Completing the square for a Coulomb potential with a 1/r³ core in three dimensions

(a) A particle in three dimensions has H = −∇² + V with V = 1/(4r³) − 12/r (ħ²/2m = 1). E₀ is its lowest energy with angular momentum ℓ = 1. Bound E₀ from below by factorizing H, and from above by a trial state.
(b) As in (a), with V = 1/(4r³) − 36/r.
(c) As in (a), with V = 1/(4r³) − 60/r.

Bounds are rounded outwards (lower ones down, upper ones up). Gaps, and the percentages by which bounds miss, come from the rounded numbers as printed.

(a) Writing ψ = rYf(r), with Y a spherical harmonic, makes f a radial function in 5 dimensions, with ∇²f = f″ + 4f′/r and weight r⁴.

For real W(r), integrating ‖f′ + Wf‖² by parts gives H = A†A + U, with A = d/dr + W and U = V + div W − W², where div W = W′ + 4W/r (it is enough to treat f that vanish near r = 0). As A†A ≥ 0, E₀ ≥ inf U, and a number lies under U if the difference can be written with no negative term.

With W = a, U = −a² + (4a − 12)/r + 1/(4r³), and inf U is largest near a = 2.67. For W = 8/3,
  div W = 32/(3r) and W² = 64/9
  U = −64/9 − 4/(3r) + 1/(4r³)
  r³(U + 224/27) = 32r³/27 − 4r²/3 + 1/4 = (r − 3/4)²(32r/27 + 4/9) ≥ 0
so E₀ ≥ −224/27 > −8.297.

With W = b + a/r, U = −b² + (−2ab + 4b − 12)/r + (3a − a²)/r² + 1/(4r³), and inf U is largest near a = −0.248 and b = 2.81. For W = 14/5 − 1/(4r),
  div W = 56/(5r) − 3/(4r²) and W² = 196/25 − 7/(5r) + 1/(16r²)
  U = −196/25 + 3/(5r) − 13/(16r²) + 1/(4r³)
  r³(U + 397/50) = r³/10 + 3r²/5 − 13r/16 + 1/4 = (r − 7/12)²(r/10 + 119/480) + (15/32)(r − 107/180)² ≥ 0
so E₀ ≥ −397/50 = −7.94.

Upper bound. The mean energy of any trial state is at least E₀. Take f = φ = √r·e^(−3r), so that f′/φ = 1/(2r) − 3. Averaging over the normalized φ², ⟨rⁿ⁺¹⟩/⟨rⁿ⟩ = (n + 6)/6, so ⟨1/r³⟩ = 18/5, ⟨1/r²⟩ = 9/5 and ⟨1/r⟩ = 6/5. Then
  kinetic = ⟨9 − 3/r + 1/(4r²)⟩ = 9 − 18/5 + 9/20 = 117/20
  potential = ⟨−12/r + 1/(4r³)⟩ = −72/5 + 9/10 = −27/2
and E₀ ≤ 117/20 − 27/2 = −153/20 = −7.65.

So −7.940 ≤ E₀ ≤ −7.650, a gap of 3.8% of the binding energy. Numerically (uncertified) E₀ ≈ −7.6581. On the same scale the lower bounds −8.297 and −7.940 miss it by 8.3% and 3.7%, and the upper by 0.11%. In the numerical state, and for the last W, ⟨A†A⟩ makes up 13% of E₀ + 397/50 and ⟨U + 397/50⟩ the other 87%.

(b) With W = a, U = −a² + (4a − 36)/r + 1/(4r³), and inf U is largest near a = 6.82. For W = 7,
  div W = 28/r and W² = 49
  U = −49 − 8/r + 1/(4r³)
  r³(U + 67) = 18r³ − 8r² + 1/4 = 18r(r − 1/3)² + 4(r − 1/4)² ≥ 0
so E₀ ≥ −67.

With W = b + a/r, U = −b² + (−2ab + 4b − 36)/r + (3a − a²)/r² + 1/(4r³), and inf U is largest near a = −0.541 and b = 7.81. For W = 31/4 − 1/(2r),
  div W = 31/r − 3/(2r²) and W² = 961/16 − 31/(4r) + 1/(4r²)
  U = −961/16 + 11/(4r) − 7/(4r²) + 1/(4r³)
  r³(U + 26431/432) = 121r³/108 + 11r²/4 − 7r/4 + 1/4 = (r − 3/11)²(121r/108 + 121/36) ≥ 0
so E₀ ≥ −26431/432 > −61.19.

Upper bound. Take f = φ = r e^(−35r/4), so that f′/φ = 1/r − 35/4. Averaging over the normalized φ², ⟨rⁿ⁺¹⟩/⟨rⁿ⟩ = 2(n + 7)/35, so ⟨1/r³⟩ = 8575/192, ⟨1/r²⟩ = 245/24 and ⟨1/r⟩ = 35/12. Then
  kinetic = ⟨1225/16 − 35/(2r) + 1/r²⟩ = 1225/16 − 1225/24 + 245/24 = 1715/48
  potential = ⟨−36/r + 1/(4r³)⟩ = −105 + 8575/768 = −72065/768
and E₀ ≤ 1715/48 − 72065/768 = −14875/256 < −58.10.

So −61.19 ≤ E₀ ≤ −58.10, a gap of 5.3% of the binding energy. Numerically (uncertified) E₀ ≈ −58.186. On the same scale the lower bounds −67.00 and −61.19 miss it by 15% and 5.2%, and the upper by 0.15%. In the numerical state, and for the last W, ⟨A†A⟩ makes up 20% of E₀ + 26431/432 and ⟨U + 26431/432⟩ the other 80%.

(c) With W = a, U = −a² + (4a − 60)/r + 1/(4r³), and inf U is largest near a = 10.2. For W = 11,
  div W = 44/r and W² = 121
  U = −121 − 16/r + 1/(4r³)
  r³(U + 171) = 50r³ − 16r² + 1/4 = 50r(r − 1/5)² + 4(r − 1/4)² ≥ 0
so E₀ ≥ −171.

With W = b + a/r, U = −b² + (−2ab + 4b − 60)/r + (3a − a²)/r² + 1/(4r³), and inf U is largest near a = −0.738 and b = 12.3. For W = 37/3 − 2/(3r),
  div W = 148/(3r) − 2/r² and W² = 1369/9 − 148/(9r) + 4/(9r²)
  U = −1369/9 + 52/(9r) − 22/(9r²) + 1/(4r³)
  r³(U + 1379/9) = 10r³/9 + 52r²/9 − 22r/9 + 1/4 = (r − 1/5)²(10r/9 + 56/9) + 1/900 ≥ 0
so E₀ ≥ −1379/9 > −153.23.

Upper bound. Take f = φ = r^(4/3) e^(−14r), so that f′/φ = 4/(3r) − 14. Averaging over the normalized φ², ⟨rⁿ⁺¹⟩/⟨rⁿ⟩ = (3n + 23)/84, so ⟨1/r³⟩ = 10584/85, ⟨1/r²⟩ = 1764/85 and ⟨1/r⟩ = 21/5. Then
  kinetic = ⟨196 − 112/(3r) + 16/(9r²)⟩ = 196 − 784/5 + 3136/85 = 6468/85
  potential = ⟨−60/r + 1/(4r³)⟩ = −252 + 2646/85 = −18774/85
and E₀ ≤ 6468/85 − 18774/85 = −12306/85 < −144.77.

So −153.23 ≤ E₀ ≤ −144.77, a gap of 5.8% of the binding energy. Numerically (uncertified) E₀ ≈ −145.060. On the same scale the lower bounds −171.00 and −153.23 miss it by 18% and 5.6%, and the upper by 0.20%. In the numerical state, and for the last W, ⟨A†A⟩ makes up 24% of E₀ + 1379/9 and ⟨U + 1379/9⟩ the other 76%.